Driven Jaynes–Cummings model: lowest level of a sector

A doublet (σz = ±1, σ₊ = σ₋† = |↑⟩⟨↓|) couples to an untruncated oscillator a. In units of a's quantum,
H = a†a + 0.25σz + 1.5(aσ₊ + a†σ₋) + 0.25(σ₊ + σ₋).
Enclose the lowest energy E among the states that H connects to |0,↓⟩ (no quanta).

Bounds are rounded outwards (lower ones down, upper ones up). Gaps, misses and percentage errors come from the printed numbers.

aσ₊ annihilates |0,↓⟩, and σ₊ and a†σ₋ alternately generate |0,↓⟩, |0,↑⟩, |1,↓⟩, |1,↑⟩, |2,↓⟩, …. In this chain d(n) = ⟨n|H|n⟩ and β(n) = ⟨n−1|H|n⟩², counting sites from 0.
|j,↓⟩: d(2j) = j − 0.25, β(2j) = 2.25j.
|j,↑⟩: d(2j+1) = j + 0.25, β(2j+1) = 0.0625.
Thus d = −0.25, 0.25, 0.75, 1.25, 1.75, 2.25, 2.75, 3.25, … and β = 0, 0.0625, 2.25, 0.0625, 4.5, 0.0625, 6.75, 0.0625, ….

For any weight q > 0, a link can lower the energy by at most qψ(n)² + (β/q)ψ(n−1)², by a completed square. So H ≥ diag R, with R(n) = d(n) − q(n) − β(n+1)/q(n+1) and q(0) = 0. The weights q(2j) = j and q(2j+1) = 0.05 give
R(2j) = j − 0.25 − j − 1.25 = −1.5,
R(2j+1) = j + 0.25 − 0.05 − 2.25 = j − 2.05.
So R = −1.5, −2.05, −1.5, −1.05, −1.5, … and E ≥ R(1) = −2.05.

Now keep sites 0 to 6 exact. For the tail, q(2j) = 0.9j and q(2j+1) = 0.625 give
R(2j) = j − 0.25 − 0.9j − 0.1 = 0.1j − 0.35,
R(2j+1) = j + 0.25 − 0.625 − 2.5 = j − 2.875.
Beyond site 6, R(n) ≥ R(8) = 0.05 ≥ x = −1.099, so there the pivots of H − x, eliminated inwards by p(n) = d(n) − x − β(n+1)/p(n+1), are at least q(n). From q(7) = 0.625, rounding down:
p(6): 3.849 − 0.0625/0.625 → 3.749
p(5): 3.349 − 6.75/3.749 → 1.548
p(4): 2.849 − 0.0625/1.548 → 2.808
p(3): 2.349 − 4.5/2.808 → 0.746
p(2): 1.849 − 0.0625/0.746 → 1.765
p(1): 1.349 − 2.25/1.765 → 0.074
p(0): 0.849 − 0.0625/0.074 → 0.004
All are positive, so E ≥ −1.099. The state ψ = (15, −50, 42, −14, 11, −2, 1) has Σψ² = 4811 and Σdψ² = −56.25 + 625 + 1323 + 245 + 211.75 + 9 + 2.75 = 2360.25, and the links subtract 2(750√0.0625 + 2100√2.25 + 588√0.0625 + 154√4.5 + 22√0.0625 + 2√6.75) ≥ 7643.7, so ⟨H⟩ ≤ (2360.25 − 7643.7)/4811 ≤ −1.098.

The coupling lowers the level by S = d(0) − E ≈ 0.849. Each row is a separate certificate, whose pivots keep more digits than the worked ones.
last site kept | lower (pivots) | upper (chain cut there) | gap/S | time
1 | −2.29 | −0.35 | 2.3 | 2 ms
2 | −1.88 (tail) | −1.06 | 0.97 | 2 ms
4 | −1.1001 | −1.0976 | 0.0029 | 2 ms
5 | −1.0994 | −1.0980 | 0.0016 | 2 ms
7 | −1.0985578 | −1.0985524 | 6.4e-6 | 2 ms
9 | −1.098555411 | −1.098555399 | 1.4e-8 | 2 ms
(tail): set by the least R further out.

The bound −2.05 misses by 112% of S, of which 30% is ⟨R⟩ − R(1) and 70% the dropped squares. Uncertified, ⟨a†a⟩ ≈ 0.464 and ⟨σz⟩ ≈ 0.117.

Second-order perturbation theory about site 0 gives −0.25 − 0.0625/0.5 ≈ −0.375, which is too high by 85% of S. Fourth order adds (0.0625/0.5²)(0.0625/0.5 − 2.25/1) ≈ −0.531, and the sum, −0.906, is too high by 23% of S.

With the couplings scaled by λ, new round weights, and the miss and S taken from each row's upper bound:
λ | bound from the least R | E | its miss/S
0.25 | −0.2813 | [−0.2606, −0.2605] | 198%
0.5 | −0.4375 | [−0.3777, −0.3776] | 47%
1.5 | −5.44 | [−1.98, −1.97] | 202%
2 | −8.79 | [−3.10, −3.09] | 201%
3 | −20.03 | [−6.19, −6.18] | 234%